Is there a gap in a qubit chain with the move 001 ↔ 111?

Each site of an infinite chain has the states |0⟩, |1⟩, and H = Σhᵢ, where hᵢ acts on 3 consecutive sites as 3P₁ + P₂, with orthogonal projectors on
P₁: 2|001⟩ + 3|111⟩
P₂: the span of |010⟩, |011⟩, |110⟩
Bound Δ, the infimum of the positive spectrum over all finite defects and domain walls between zero-energy states.

All bounds are rounded outwards (lower ones down, upper ones up). The percentage width comes from the printed bounds, as does the percentage after “at least”, which is rounded down.

Up to period 3, the repeating pattern on which no term acts is 0.

Upper bounds. H maps a finite defect in such patterns only to other shapes and positions of it, and any positive level among these is at least Δ. A search of hundreds of defects for low levels gave this example:
- …000 1 000… reaches more than 1000 shapes. Keeping 3, 10, 40, 200, 1000 of them, always adding the narrowest neighbour (widths up to 5, 7, 11, 13, 17), and minimizing ⟨H²⟩/⟨H⟩, which ignores zero modes, gives Δ ≤ 1.376, 1.35118, 1.35040, 1.35039, 1.35039.

On 4 sites, h₁+h₂ splits the strings on which it acts into connected classes:
0001 0111: [[12,18], [18,40]]/13, characteristic polynomial 13x² − 52x + 12, eigenvalues (26 − 2√130)/13, (26 + 2√130)/13
0010 1110: [[25,18], [18,40]]/13, eigenvalues 1, 4
0011 1001 1111: [[25,0,18], [0,12,18], [18,18,54]]/13, characteristic polynomial 169x³ − 1183x² + 1650x − 324, eigenvalues 0.234, 1.58, 5.19
0100 (and 5 more with this spectrum): 1
0110: 2

On 5 sites, h₁+h₂+h₃ has these classes:
00001 00111 10011 11001 11111: [[12,18,0,0,0], [18,52,0,0,18], [0,0,25,0,18], [0,0,0,25,18], [0,18,18,18,81]]/13, eigenvalues 0.313, 1.14, 25/13, 4.11, …
00010 01110: [[25,18], [18,53]]/13, characteristic polynomial 13x² − 78x + 77, eigenvalues (39 − 2√130)/13, (39 + 2√130)/13
00011 01001 01111: [[25,0,18], [0,25,18], [18,18,67]]/13, eigenvalues 1, 25/13, 79/13
00100 11100 (and 1 more with this spectrum): [[25,18], [18,40]]/13, eigenvalues 1, 4
00110 10010 11110: [[38,0,18], [0,25,18], [18,18,67]]/13, characteristic polynomial 169x³ − 1690x² + 4523x − 3326, eigenvalues 1.23, 2.58, 6.19
01000 (and 3 more with this spectrum): 1
01010 (and 6 more with this spectrum): 2
10001 10111: [[12,18], [18,40]]/13, characteristic polynomial 13x² − 52x + 12, eigenvalues (26 − 2√130)/13, (26 + 2√130)/13

A short certificate, checked exactly, is M = 0.35{h₁,h₂} + 0.61{h₂,h₃} + 0.04{h₃,h₄} + 0.85{h₁,h₃} + 0.15{h₂,h₄} + {h₁,h₄} + ΣᵢΣ_P aᵢ(P) g(P) Pᵢ ≥ 0, where h = Σg(P) P:
projector | g | a₁, a₂, a₃, a₄ | g − Σa
P₁ | 3 | 0.3, −0.2, 1.7, 0.24 | 0.96
P₂ | 1 | 0.01, 0.01, −0.16, 0.18 | 0.96
The anticommutators have total weight 1 at each distance up to 3, as in H², and farther terms commute and have products ≥ 0. So the translates of M add up to at most H² − 0.96H, and Δ ≥ 0.96.

Lower bounds. Let εₘ be the least nonzero level of m consecutive terms with open ends. Terms more than 2 apart commute, so their products are ≥ 0, and ‖h‖ ≤ 3. Squaring the block and adding its translates, as Knabe did, then gives Δ ≥ (mεₘ − 2² × 3)/(m − 2), which no length below makes positive. More flexibly, a semidefinite program makes Σᵢⱼhᵢhⱼ/(m − |i − j|) − γΣhᵢ/m + Y⊗1 − 1⊗Y ≥ 0 on the block, where Y acts on the excited states of m − 1 terms, within each class of strings that they connect. Over all translates Y cancels and only distant products are missing, so H² ≥ γH and Δ ≥ γ.
m | largest matrix | εₘ ≥ | in the class of | unknowns in Y | γ | seconds
3 | 5 | 0.2458 | 10001 | 19 | 1.08 | 0.09
4 | 8 | 0.3425 | 000001 | 50 | 1.279 | 0.2
5 | 13 | 0.3425 | 1000001 | 130 | 1.339 | 0.3
6 | 21 | 0.3500 | 00000001 | 343 | 1.3485 | 0.7
7 | 34 | 0.3500 | 100000001 | 915 | 1.34992 | 2
8 | 55 | 0.3503 | 0000000001 | 2474 | 1.35033 | 6
9 | 89 | 0.3503 | 10000000001 | – | not run | 0.4

What mattered at m = 7. Each version of that inequality is limited by a worst block state (uncertified), whose products at distance 0, 1, … add up to about the best γ, in units of its energy. With Y = 0 it has ≈0, <1, 1, 2, 19, 40, 38% of its energy on successive terms, whereas Y forces equal shares.
version | % of its energy in the leading parts of h | products by distance | γ
Y = 0 | P₁: 59, P₂: 41 | 2.184, −1.013, −1.435, 0.099, 0.046, 0.003, ≈0 | none
no products beyond distance 2 | P₂: 89, P₁: 11 | 1.228, −0.045, 0.0002 | 1.18
full | P₂: 86, P₁: 14 | 1.284, −0.044, −0.035, 0.113, 0.023, 0.007, 0.001 | 1.34992

So 1.35033 ≤ Δ ≤ 1.35039, a width of 0.0044% of the upper bound. The level ε₉ ≤ 0.3504, with ≈0, ≈0, <1, <1, 1, 3, 18, 43, 35% of its energy on successive terms, lies at least 74% below Δ: the ends put it inside the bulk gap.